Proving Temple's hypothesis for ¹Σg⁺, ³Σu⁺ and ¹Σu⁺ in He₂H₃⁵⁺ (line, R = 1.5 bohr)

Two electrons move in the continuum around fixed nuclei: He(1), H(1), H(2), H(3) and He(2) lie on a line in that order, with spacing R, where R = 1.5. In atomic units Ĥ = h₁ + h₂ + 1/r₁₂, with h = −∇²/2 − 2/r_He(1) − 1/r_H(1) − 1/r_H(2) − 1/r_H(3) − 2/r_He(2). Energies omit the nuclear repulsion, 2·1/1.5 + 2·2/1.5 + 1/3 + 2·2/3 + 2·2/4.5 + 4/6 ≈ 7.222. The point group is D∞h, of whose rotations about the z axis only multiples of 45° are used to sort the states. In each of the sectors ¹Σg⁺ (totally symmetric), ³Σu⁺ (transforming like z) and ¹Σu⁺, the levels are E₀ ≤ E₁ ≤ …, with each multiplet counted once. How much repulsion must a bound on E₁ keep for Temple's inequality to bound E₀?

Bounds are rounded outwards (lower ones and ρ down, upper ones up). Gaps and widths come from the printed numbers, and the gaps are rounded up.

For a normalized ψ of K symmetrized correlated Gaussians, λ = ⟨Ĥ⟩ is an upper bound and r = (Ĥ − λ)ψ is the residual. If λ < ρ ≤ E₁, then (Ĥ − E₀)(Ĥ − ρ) ≥ 0, which gives Temple's E₀ ≥ λ − ‖r‖²/(ρ − λ). Even with half its kinetic energy, h is certified to stay above −7.6. So with T the electrons' kinetic energy and any s > 0, Ĥ + c ≥ (T + s)/2 for c = 15.2 + s/2. Dividing the product by Ĥ + c discounts the residual's short wavelengths, and gives the weighted bound E₀ ≥ λ − μ(ρ + c)/(ρ − λ) for a certified μ ≥ 2⟨r|(T + s)⁻¹|r⟩. Both norms are rounded up far enough to cover the rounding of λ.

The states of h below −1.18 are counted by the eigenvalues above 1 of its Birman–Schwinger kernel. Expanding that in 1925 Sturmians, with a bound on the rest, shows that eigenvalue number 24 is at most 0.976, so there are only 23: 5×σg + 4×σu + 3×πu + 2×πg + δg + δu. Gaussian orbitals |i⟩ approximate those, and πg + σg more allow for correlation. Bounds on their residuals prove h ≥ Σ eᵢ|i⟩⟨i| − 1.18(1 − P), where P projects on all 26. These are the main ones used below, with their radius about the centre of charge, their mean inverse distance from each kind of centre (which shows where they sit) and their e:

orbital | √⟨r²⟩ | ⟨1/r_He(1)⟩ | ⟨1/r_H(1)⟩ | ⟨1/r_H(2)⟩ | e
1σg | 2.78 | 0.96 | 0.56 | 0.43 | −3.658
1σu | 2.87 | 1.01 | 0.54 | 0.38 | −3.640
2σg | 1.74 | 0.49 | 0.68 | 1.07 | −3.102
2σu | 2.17 | 0.56 | 0.81 | 0.61 | −2.626
3σg | 2.3 | 0.51 | 0.70 | 0.83 | −1.994
4σg | 3.1 | 0.31 | 0.40 | 0.44 | −1.726
3σu | 3.8 | 0.37 | 0.34 | 0.30 | −1.591
5σg | 4.2 | 0.38 | 0.31 | 0.30 | −1.416

Without repulsion a configuration has its bare energy, the sum of its e. A state with an electron outside P is only known to lie above −3.658 − 1.18 = −4.838, a ceiling on every bound from these orbitals. Bazley's projection restores part of the repulsion: by Cauchy–Schwarz, 1/r₁₂ is at least the operator that is (Q r₁₂ Q)⁻¹ on a set Q of configurations and 0 elsewhere, so that replacement lowers every level. A bound is set either by an eigenvalue of the matrix inside Q or by something left outside. Q starts from the lowest two configurations. Each later step adds the lowest one outside if that holds the bound down, and otherwise the one that gains most at that step. The first few give a certificate: with their bare energies D on a diagonal and a rounded matrix M ≥ Q r₁₂ Q, completing squares in D + M⁻¹ − x leaves as many negative ones as there are eigenvalues below x. That is done with the exact M⁻¹ and shown rounded, without terms under 0.0005, and rounding M and x can leave it a little below the table's row for the same configurations. The conclusions use each table's last row, and not these short certificates. Each table also shows how far below λ the two bounds on E₀ fall with that ρ, rounded up.

¹Σg⁺ has 6·7/2 (σg⊗σg) + 4·5/2 (σu⊗σu) + 3·4/2 (πu⊗πu) + 3·4/2 (πg⊗πg) + 1·2/2 (δg⊗δg) + 1·2/2 (δu⊗δu) = 45 configurations. With K = 256 (63 s), λ = −7.1054682, ‖r‖² = 0.0673, s = 5, c = 17.7 and μ = 1.18×10⁻⁶.

added to Q | its bare energy | ρ set by | ρ | ρ − λ | Temple gap | weighted gap
nothing |  | (1σu)² | −7.280 | −0.1745318 | no bound | no bound
(1σg)² | −3.658 − 3.658 = −7.316 | Q's matrix | −7.012 | 0.0934682 | 0.721 | 0.0001350
(1σu)² | −3.640 − 3.640 = −7.280 | 1σg 2σg | −6.760 | 0.3454682 | 0.195 | 0.0000374
1σg 2σg | −3.658 − 3.102 = −6.760 | Q's matrix | −6.547 | 0.5584682 | 0.121 | 0.0000236
(2σg)² | −3.102 − 3.102 = −6.204 | Q's matrix | −6.538 | 0.5674682 | 0.119 | 0.0000233
1σu 3σu | −3.640 − 1.591 = −5.231 | Q's matrix | −6.535 | 0.5704682 | 0.118 | 0.0000231
1σg 4σg | −3.658 − 1.726 = −5.384 | Q's matrix | −6.531 | 0.5744682 | 0.118 | 0.0000230
all 45 |  | Q's matrix | −6.515 | 0.5904682 | 0.114 | 0.0000224

In this order it takes one configuration to lift ρ above λ. For the first three, with x = −6.551:

rows of M | rows of M⁻¹, to four decimals | diagonal of D + M⁻¹ − x
3.29  −2.06  0.27 | 0.4983  0.3162  0.0436 | −0.2667
−2.06  3.36  −0.82 | 0.3162  0.5206  0.1194 | −0.2084
0.27  −0.82  2.86 | 0.0436  0.1194  0.3798 | 0.1708

The quadratic form is about −0.267(v₁ − 1.186v₂ − 0.164v₃)² + 0.178(v₃ + 0.962v₂)² + 0.0019v₂². Outside Q nothing is below 1σu 2σu at −6.266, so E₁ ≥ −6.551, against the table's −6.547.

³Σu⁺ has 6·4 (σg⊗σu) + 3·3 (πu⊗πg) + 1·1 (δg⊗δu) = 34 configurations. With K = 256 (61 s), λ = −7.1051564, ‖r‖² = 0.0618, s = 5, c = 17.7 and μ = 7.99×10⁻⁷.

added to Q | its bare energy | ρ set by | ρ | ρ − λ | Temple gap | weighted gap
nothing |  | 1σu 2σg | −6.742 | 0.3631564 | 0.171 | 0.0000242
1σg 1σu | −3.658 − 3.640 = −7.298 | 1σu 2σg | −6.742 | 0.3631564 | 0.171 | 0.0000242
1σu 2σg | −3.640 − 3.102 = −6.742 | Q's matrix | −6.422 | 0.6831564 | 0.0905 | 0.0000132
2σg 2σu | −3.102 − 2.626 = −5.728 | Q's matrix | −6.411 | 0.6941564 | 0.0891 | 0.0000130
1σg 2σu | −3.658 − 2.626 = −6.284 | Q's matrix | −6.405 | 0.7001564 | 0.0883 | 0.0000129
2σu 3σg | −2.626 − 1.994 = −4.620 | Q's matrix | −6.404 | 0.7011564 | 0.0882 | 0.0000129
2σg 3σu | −3.102 − 1.591 = −4.693 | Q's matrix | −6.403 | 0.7021564 | 0.0881 | 0.0000129
all 34 |  | Q's matrix | −6.401 | 0.7041564 | 0.0878 | 0.0000129

Dropping the repulsion already gives ρ > λ. For the first three, with x = −6.412:

rows of M | rows of M⁻¹, to four decimals | diagonal of D + M⁻¹ − x
5.38  −0.75  0.00 | 0.1924  0.0465  0.0103 | −0.6936
−0.75  3.25  −0.67 | 0.0465  0.3337  0.0740 | 0.0037
0.00  −0.67  3.02 | 0.0103  0.0740  0.3475 | 1.0315

The quadratic form is about 1.032(v₃ + 0.010v₁ + 0.072v₂)² − 0.694(v₁ − 0.066v₂)² + 0.0014v₂². Outside Q nothing is below 1σg 2σu at −6.284, so E₁ ≥ −6.412, against the table's −6.411.

¹Σu⁺ has 6·4 (σg⊗σu) + 3·3 (πu⊗πg) + 1·1 (δg⊗δu) = 34 configurations. With K = 256 (60 s), λ = −6.488172, ‖r‖² = 0.0988, s = 5, c = 17.7 and μ = 9.49×10⁻⁶.

added to Q | its bare energy | ρ set by | ρ | ρ − λ | Temple gap | weighted gap
nothing |  | 1σu 2σg | −6.742 | −0.253828 | no bound | no bound
1σg 1σu | −3.658 − 3.640 = −7.298 | Q's matrix | −6.504 | −0.015828 | no bound | no bound
1σu 2σg | −3.640 − 3.102 = −6.742 | Q's matrix | −6.293 | 0.195172 | 0.507 | 0.000555
2σu 3σg | −2.626 − 1.994 = −4.620 | Q's matrix | −6.288 | 0.200172 | 0.494 | 0.000542
1σu 5σg | −3.640 − 1.416 = −5.056 | Q's matrix | −6.285 | 0.203172 | 0.487 | 0.000534
1σg 3σu | −3.658 − 1.591 = −5.249 | 1σg 2σu | −6.284 | 0.204172 | 0.484 | 0.000531
1σg 2σu | −3.658 − 2.626 = −6.284 | Q's matrix | −6.281 | 0.207172 | 0.477 | 0.000524
all 34 |  | Q's matrix | −6.270 | 0.218172 | 0.453 | 0.000498

In this order it takes two configurations to lift ρ above λ. For the first three, with x = −6.289:

rows of M | rows of M⁻¹, to four decimals | diagonal of D + M⁻¹ − x
1.259  −0.415  −0.123 | 0.8404  0.1235  0.0551 | −0.1686
−0.415  2.878  −0.119 | 0.1235  0.3664  0.0274 | −0.0866
−0.123  −0.119  2.143 | 0.0551  0.0274  0.4713 | 2.1403

The quadratic form is about 2.140(v₃ + 0.026v₁ + 0.013v₂)² − 0.170(v₁ − 0.722v₂)² + 0.0016v₂². Outside Q nothing is below 1σg 2σu at −6.284, so E₁ ≥ −6.289, against the table's −6.288.

Below, E₀ is enclosed by λ and the smallest gap. Separate Ritz calculations bound E₁ from above. The width of E₀'s enclosure is given relative to the ionization energy (the ion's ground energy, from a separate trial function, less this level's upper bound: −3.657 + 7.105 = 3.448 for ¹Σg⁺, −3.657 + 7.105 = 3.448 for ³Σu⁺, −3.657 + 6.488 = 2.831 for ¹Σu⁺).

sector | leading configurations of E₀ → E₁ (uncertified) | E₀ | width | E₁ | E₁ − E₀
¹Σg⁺ | (1σg)² (52%) → 1σg 2σg (52%) | [−7.1054906, −7.1054682] | 0.00065% | [−6.515, −6.472] | [0.590, 0.634]
³Σu⁺ | 1σg 1σu (over 99%) → 1σu 2σg (94%) | [−7.1051693, −7.1051564] | 0.00037% | [−6.401, −6.396] | [0.704, 0.710]
¹Σu⁺ | 1σu 2σg (56%) → 1σg 1σu (45%) | [−6.488670, −6.488172] | 0.018% | [−6.27, −6.184] | [0.218, 0.305]

The lowest triplet is ³Σu⁺, as the same methods give ³Σg⁺ ≥ −6.422, ³Πu ≥ −5.458, ³Πg ≥ −5.446 and at least −4.849 in every other sector.